Second-order bounds on the spatial extent of H₂CCN

H₂CCN is planar (yz), with C–C′–N in that order along the twofold axis z. It has C–H = 1.09 Å, C–C′ = 1.39 Å, C′–N = 1.17 Å and ∠HCC′ = 120°. Ĥ is the Coulomb Hamiltonian of 9 electrons (12 more are frozen) in 9 orbitals: 1b₂² 7a₁² 1b₁² 2b₂² 2b₁¹ of Hartree–Fock (ROHF) in cc-pVDZ, and the lowest 4 of the 6 virtual combinations closest to the STO-3G space. Its rounded integrals define a finite-basis problem, not the continuum one. Energies are in Eh, with totals counted from E(ROHF) = −131.303 Eh. The spin-averaged Fock levels are 1b₂ −0.653 (50% on C), 7a₁ −0.565 (88% on N), 1b₁ −0.499, 2b₂ −0.464 (52% on N), 2b₁ −0.172 (86% on C), 3b₂ 0.284 (46% on C′), 3b₁ 0.367 (52% on C′), 8a₁ 0.529 (41% on C) and 9a₁ 0.620 (43% on C). Percentages are uncertified weights of orbitals on sets of like atoms and, below, of vectors in excitations i → a of the ROHF determinant (only the largest are listed).

ψ is the lowest of 2212 ²B₁ states (in C₂v), and A is the spatial extent, Σr² over the 9 active electrons, about the centre of nuclear charge (in a₀²). Operators are projected on these states. Enclose ⟨A⟩ in ψ with a width quadratic in the error of the trial states φ: configuration interaction with at most a given number of unpaired electrons, the seniority. A sharp floor under the second level may be used. Bounds are rounded outwards. Widths are taken from the printed bounds; other table entries, intermediate steps and diagnostics use unrounded values.

As exceptions, shares of the width and ratios quoted in the text come from the printed numbers. The bound s on the sine of φ's angle to ψ is rounded up.

The one-electron matrix of A has the rounded eigenvalues 2.97, 3.39, 4.21, 8.68, 8.73, 9.09, 11.05, 12.75, 14.84. Filling the unrounded ones from either end with 5 up spins and 4 down spins gives A₋ = 47.2 ≤ A ≤ A₊ = 104.3. The second ²B₁ level (61% 1b₁ → 2b₁), rounded down, is β = 0.108. A verified Cholesky factorization of Ĥ − β plus a rank-one term proves that only ψ lies below it (this step needs the whole matrix, and is not timed below). Let E and a be the means in φ, r = (Ĥ − E)φ, σ = ‖r‖ and f = (A − a)φ. By Temple and Eckart, the sine of φ's angle to ψ is at most s = σ/√(σ² + (β − E)²).

For x ⊥ φ, subtracting [Ĥ, |x⟩⟨φ| − |φ⟩⟨x|] from A leaves ⟨A⟩ unchanged since ψ is an eigenstate (the hypervirial theorem). In φ, the mean becomes a′ = a − 2⟨r, x⟩ and the spread ρ = ‖f − Kx‖, where K is Ĥ − E projected off φ. Splitting ψ along and across φ then puts ⟨A⟩ between a′ ∓ 2sρ + s²(A∓ − a′ ∓ 2σ‖x‖), and solving Kx ≈ f removes the term linear in s.

Seniority 5 has E = −0.0879 and σ = 0.02298, so s = 0.02298/√(0.02298² + 0.1959²) ≈ 0.117. It has a = 79.625, ‖f‖ = 5.629 and ⟨r, f⟩ = −0.00226. On f, K has mean 0.78200 and root mean square 0.79705, so the best multiple is x = (0.78200/0.79705²) f = 1.23 f, with ρ = 5.629×√(1 − (0.78200/0.79705)²) ≈ 1.09. With x minimizing ρ among m vectors f, Kf, …:
m | ms | ρ | ‖x‖ | a′ | 2sρ | lower | upper
0 | – | 5.63 | 0 | 79.625 | 1.31 | 77.8 | 81.3
1 | 21 | 1.09 | 6.93 | 79.630 | 0.254 | 78.9 | 80.3
2 | 41 | 0.521 | 7.29 | 79.626 | 0.121 | 79.0 | 80.1
4 | 64 | 0.209 | 7.44 | 79.627 | 0.0486 | 79.13 | 80.02
8 | 100 | 0.0698 | 7.50 | 79.627 | 0.0163 | 79.16 | 79.99
16 | 160 | 0.00308 | 7.53 | 79.627 | 0.000718 | 79.18 | 79.97
32 | 270 | 5.10×10⁻⁶ | 7.53 | 79.627 | 1.19×10⁻⁶ | 79.18 | 79.97

At m = 4 the bounds are 79.627 − 0.0486 − 0.0136×(32.43 + 0.34) and 79.627 + 0.0486 + 0.0136×(24.67 + 0.34). The two terms in ρ are then 11% of the width, against 75% at m = 0. The last x is 51% 1b₂ → 3b₂ and 28% 1b₁ → 3b₁, and its largest contributions to a′ − a are 0.00074 (1b₂² 1b₁ 2b₂ → 3b₂ 3b₁ 8a₁ 9a₁), 0.00056 (1b₂ 1b₁ 2b₂ → 3b₁ 8a₁ 9a₁) and 0.00052 (1b₂ 7a₁ 1b₁ → 3b₂ 3b₁ 9a₁).

Diagonalization gives 79.63, from which these errors are counted. Each row uses the first m within 15% of its best width (before clipping to A's range), and the last column divides its width by 0.127, the distance from ROHF's 79.753 to the uncertified true 79.626 (A₋ or A₊ marks a bound no better than that):
φ | dimension | σ | s | error of a | of the last a′ | width at m = 0 | m used | lower | upper | relative width
ROHF | 1 | 0.343 | 0.954 | 0.13 | −0.068 | 57 | 1 | A₋ | A₊ | 450
seniority 1 | 210 | 0.215 | 0.812 | 0.071 | 0.0052 | 56 | 1 | 52 | 102 | 390
seniority 3 | 970 | 0.169 | 0.699 | −0.017 | 0.015 | 46 | 2 | 61 | 94 | 260
seniority 5 | 1960 | 0.0230 | 0.117 | −0.0017 | 0.00068 | 3.5 | 4 | 79.13 | 80.02 | 7.0

From seniority 1 to seniority 5, s falls 6.9-fold, the plain width 16-fold and the corrected one 56-fold. Every interval contains the ROHF value, 79.753, so the direction of the correlation shift is not decided. Of the uncertified shift, −0.127, changes of occupation (chiefly 7a₁ −0.009, 1b₁ −0.066, 2b₂ −0.052, 3b₂ +0.057 and 3b₁ +0.062) supply −0.100. The other −0.027 is off-diagonal, A_pq times the density matrix, with its largest terms from 1b₂–2b₂ (2×2.21×0.0120 ≈ 0.053), 1b₁–2b₁ (2×0.397×(−0.0597) ≈ −0.047) and 1b₂–3b₂ (2×3.15×0.00619 ≈ 0.039).

Changing C′–N from 1.17 Å, with new orbitals, seniority 5 gives:
C′–N | ROHF | range | s | m | ρ | a′ | lower | upper
1.00 Å | 74.09 | [42.8, 99.5] | 0.044 | 8 | 0.037 | 74.09 | 74.02 | 74.15
1.90 Å | 101.21 | [57.5, 139.2] | 0.34 | 4 | 0.62 | 100 | 94 | 106

So ⟨A⟩ rises at each step from 1.00 Å to 1.90 Å.